A particle in a dodecomino

A B · ·
C D E ·
F G H I
J K L ·

A to L are unit squares. Bound the lowest eigenvalue λ of the continuum −∇² in the lettered region, with ψ = 0 on its walls. Which shared edges matter most to the lower bound?

Bounds are rounded outwards (lower ones down, upper ones up). Gaps, losses and percentages come from the printed bounds.

Enlarging the region lowers λ, so the enclosing 4×4 box gives λ ≥ π²(1/16 + 1/16) ≥ 1.233. Rounding it into a disc of the same area 12 also lowers it (Faber–Krahn), so λ ≥ 2.4048²π/12 ≥ 1.514. Along a wall-to-wall chord of length ℓ, the kinetic energy is at least π²/ℓ² per unit probability. Summed over the axis-parallel chords through a point, 1/ℓ² is 1/16 + 1/16 = 1/8 in F and G; 1/16 + 1/9 = 25/144 in C, D, H, J and K; 1/9 + 1/9 = 2/9 in E and L; 1/16 + 1/4 = 5/16 in A and B; 1/16 + 1 = 17/16 in I. So λ ≥ π²/8 ≥ 1.233.

The inscribed 3×3 rectangle CDEFGHJKL gives λ ≤ 2π²/9 ≤ 2.194. A better trial state mixes the normalized ground states of two rectangles, each extended by zero: u₁ on CDEFGHJKL (3×3, level 2.194) and u₂ on ABCDFGJK (2×4, level 3.085). Where they overlap, (∫uᵢuⱼ, ∫∇uᵢ·∇uⱼ) is (0.722, 1.24) for u₁u₂. These are rounded to the safe side, and ψ = 10u₁ + 3u₂ has ∫ψ² ≥ 152.32 and ∫|∇ψ|² ≤ 321.565, so λ ≤ 2.112.

Hersch's method gives each shared edge its own number p, and adds p∫ψ² over that edge to the energy on one side and −p∫ψ² on the other, which changes nothing in total. Each square then separates into intervals with these Robin coefficients at their ends (∞ at walls), and λ is at least the lowest square's level. The table gives each interval's two coefficients and its ground state, with rounded constants and coordinates measured within the square, and adds up the exact levels, each rounded down.

square | x ends: ground state | y ends: ground state | level ≥
A | (∞, −0.48): sin(1.19x) | (−0.86, ∞): sin(0.639(1−y)) | 1.407 + 0.408 = 1.815
B | (0.48, ∞): sin(1.83(1−x)) | (−1.46, ∞): sinh(1.23(1−y)) | 3.340 − 1.514 = 1.826
C | (∞, −0.51): sin(1.15x) | (−0.14, 0.86): cos(0.693y + 0.20) | 1.333 + 0.480 = 1.813
D | (0.51, 0.83): cos(1.09x − 0.44) | (−0.23, 1.46): sin(0.791(1−y) + 0.50) | 1.186 + 0.626 = 1.812
E | (−0.83, ∞): sin(0.702(1−x)) | (−0.51, ∞): sin(1.15(1−y)) | 0.492 + 1.333 = 1.825
F | (∞, −0.61): sin(1.04x) | (0.71, 0.14): cos(0.855y − 0.69) | 1.082 + 0.731 = 1.813
G | (0.61, 0.48): cos(0.997x − 0.55) | (0.69, 0.23): cos(0.902y − 0.65) | 0.994 + 0.814 = 1.808
H | (−0.48, 2.85): sin(0.742(1−x) + 0.25) | (0.93, 0.51): cos(1.12y − 0.69) | 0.550 + 1.254 = 1.804
I | (−2.85, ∞): sinh(2.83(1−x)) | (∞, ∞): sin(πy) | −8.011 + 9.869 = 1.858
J | (∞, −0.64): sin(1.00x) | (∞, −0.71): sin(0.906y) | 1.005 + 0.821 = 1.826
K | (0.64, 0.4): cos(0.972x − 0.58) | (∞, −0.69): sin(0.935y) | 0.945 + 0.874 = 1.819
L | (−0.4, ∞): sin(1.26(1−x)) | (∞, −0.93): sin(0.455y) | 1.598 + 0.207 = 1.805

Hence λ ≥ 1.804, set by H. Subdividing tightens this. Each row below uses the optimal p on its grid for the lower bound, and Rayleigh–Ritz with piecewise biquadratic functions for the upper one. Graded parts grow as 1:3:5:… from both ends.

parts per side | numbers p | functions | lower | upper | gap/upper | time
1 | 16 | 33 | 1.812 | 1.904 | 4.8% | 9 ms
2 equal | 80 | 161 | 1.842 | 1.893 | 2.7% | 20 ms
4 equal | 352 | 705 | 1.864 | 1.889 | 1.3% | 50 ms
8 equal | 1472 | 2945 | 1.876 | 1.887 | 0.58% | 0.2 s
8 graded | 1472 | 2945 | 1.8807 | 1.8861 | 0.29% | 0.2 s
16 graded | 6016 | 12033 | 1.8843 | 1.8859 | 0.085% | 0.9 s

The certificate's 1.804 closes 78% of the gap between Faber–Krahn's 1.514 and the upper bound 1.8859.

The undivided squares give 1.812 with optimal p. Here one edge at a time is held at p = 0, a plain Neumann cut, and the others are re-optimized.

edge | size of its best p | λ ≥ | loss
H–I | 2.86 | 1.603 | 0.209
B–D | 1.46 | 1.625 | 0.187
G–K | 0.70 | 1.680 | 0.132
D–E | 0.83 | 1.686 | 0.126
F–G | 0.61 | 1.691 | 0.121
H–L | 0.92 | 1.720 | 0.092
G–H | 0.48 | 1.725 | 0.087
C–D | 0.51 | 1.747 | 0.065
E–H | 0.51 | 1.769 | 0.043
F–J | 0.71 | 1.778 | 0.034
A–C | 0.86 | 1.779 | 0.033
D–G | 0.23 | 1.783 | 0.029
J–K | 0.64 | 1.785 | 0.027
K–L | 0.41 | 1.799 | 0.013

No other edge costs more than the last row.